Shifting the density of four strictly correlated atoms on 8 sites of a diamond lattice

A finite lattice model has four atoms, at most one per site. With coordinates in units of 1/√3, the sites are A (3,4,0), B (0,1,1), C (2,3,1), D (1,0,2), E (3,2,2), F (1,4,2), G (4,3,3), H (1,2,4). The soft-core pair energy 100/(1 + r⁶/64) is rounded to w = 98, 77, 56, 30, 20, 11 at squared distances r² = 1, 8/3, 11/3, 16/3, 19/3, 8. For 0 ≤ x ≤ 0.5 the mean occupations are ρ = A 0.35 + x, B 0.3 + x, C 0.75 − x, D 0.3 + x, E 0.45, F 1 − x, G 0.35, H 0.5 − x. A plan is a mixture of configurations (lists of occupied sites) with these means, and V(x) is the least mean repulsion of any plan.

The pair energies are
   B  C  D  E  F  G  H
A 20 98 11 77 77 56 11
B    77 98 56 56 11 56
C       56 98 98 77 56
D          77 30 20 77
E             77 98 77
F                56 77
G                   56

Lower bounds. For a potential u on the sites, let c be the least of repulsion minus summed u over the 70 configurations. Averaging over a plan gives V(x) ≥ c + Σ u_i ρ_i(x), a line of slope u_A + u_B + u_D − u_C − u_F − u_H. Each u below is optimal at the stated x, and a configuration that attains c is in brackets.
1. At x = 0, u = (59, 38, 158, 0, 125, 137, 38, 59) has c = 318 − 314 = 4 (ABCH) and Σuρ = 386.6 − 257x, so V ≥ 390.6 − 257x.
2. At x = 0.5, u = (52, 66, 139, 52, 123, 76, 0, 10) has c = 426 − 380 = 46 (ABCE) and Σuρ = 294.2 − 55x, so V ≥ 340.2 − 55x.
3. Lines 1 and 2 cross at x ≈ 0.25, where u = (33, 42, 120, 28, 99, 99, 0, 33) has c = 318 − 228 = 90 (ABCH) and Σuρ = 282.6 − 149x, so V ≥ 372.6 − 149x.
4. Lines 1 and 3 cross at x ≈ 0.17, where u = (47, 14, 134, 0, 113, 113, 14, 47) has c = 318 − 242 = 76 (ABCH) and Σuρ = 313.4 − 233x, so V ≥ 389.4 − 233x.
5. Lines 2 and 3 cross at x ≈ 0.34, where u = (33, 42, 120, 28, 99, 76, 0, 10) has c = 318 − 205 = 113 (ABCH) and Σuρ = 248.1 − 103x, so V ≥ 361.1 − 103x.
6. Lines 2 and 5 cross at x ≈ 0.44, where u = (52, 61, 139, 47, 118, 76, 0, 10) has c = 426 − 370 = 56 (ABCE) and Σuρ = 288.95 − 65x, so V ≥ 344.95 − 65x.

Upper bounds. At both ends, and wherever the highest line changes, a plan attains it:
x = 0: 0.3 CDFG + 0.3 CEFH + 0.15 ABEF + 0.1 ABFH + 0.1 ACFH + 0.05 BCFG costs 0.3·337 + 0.3·483 + 0.15·363 + 0.1·297 + 0.1·417 + 0.05·375 = 390.6.
Lines 1 and 4, x = 1.2/24 = 0.05: 0.35 CDFG + 0.25 CEFH + 0.2 ABEF + 0.1 ABFH + 0.05 ABCH + 0.05 ACFH costs 0.35·337 + 0.25·483 + 0.2·363 + 0.1·297 + 0.05·318 + 0.05·417 = 377.75.
Lines 4 and 3, x = 16.8/84 = 0.2: 0.3 CDFG + 0.2 ABEF + 0.15 CDEF + 0.1 ABCH + 0.1 ABEH + 0.1 ABFH + 0.05 ADFG costs 0.3·337 + 0.2·363 + 0.15·436 + 0.1·318 + 0.1·297 + 0.1·297 + 0.05·250 = 342.8.
Lines 3 and 5, x = 11.5/46 = 0.25: 0.3 CDFG + 0.2 ABEF + 0.15 ABEH + 0.1 ABCH + 0.1 ABDF + 0.1 CDEF + 0.05 ADFG costs 0.3·337 + 0.2·363 + 0.15·297 + 0.1·318 + 0.1·292 + 0.1·436 + 0.05·250 = 335.35.
Lines 5 and 6, x = 16.15/38 = 0.425: 0.35 ABDG + 0.225 CDEF + 0.2 ABEF + 0.1 ABDF + 0.075 ABCH + 0.025 ACDF + 0.025 ADEF costs 0.35·216 + 0.225·436 + 0.2·363 + 0.1·292 + 0.075·318 + 0.025·370 + 0.025·349 = 317.325.
Lines 6 and 2, x = 4.75/10 = 0.475: 0.35 ABDG + 0.2 ABDF + 0.175 CDEF + 0.1 ABCE + 0.1 ABEF + 0.05 ADEF + 0.025 ABEH costs 0.35·216 + 0.2·292 + 0.175·436 + 0.1·426 + 0.1·363 + 0.05·349 + 0.025·297 = 314.075.
x = 0.5: 0.35 ABDG + 0.2 ABDF + 0.15 CDEF + 0.1 ABCE + 0.1 ABEF + 0.05 ABDE + 0.05 ADEF costs 0.35·216 + 0.2·292 + 0.15·436 + 0.1·426 + 0.1·363 + 0.05·339 + 0.05·349 = 312.7.
Mixing neighbouring plans attains it in between, so V is exact throughout. Its greatest sag below its end-to-end chord is 16.64, and relative to that the largest gap was 54% with 2 lines, 26% with 3 or 4 and 2.4% with 5.

At a kink two potentials are optimal, so their difference stops a combination of counts n from fluctuating:
x | slope | in every optimal plan
0.05 | −257 → −233 | 2n(D) + n(AEH) = 2
0.2 | −233 → −149 | n(BD) = 1
0.25 | −149 → −103 | n(FH) = 1
0.425 | −103 → −65 | n(FGH) = 1
0.475 | −65 → −55 | n(BDE) = 2
For any bias b between −233 and −149, V(x) − bx is least at x = 0.2.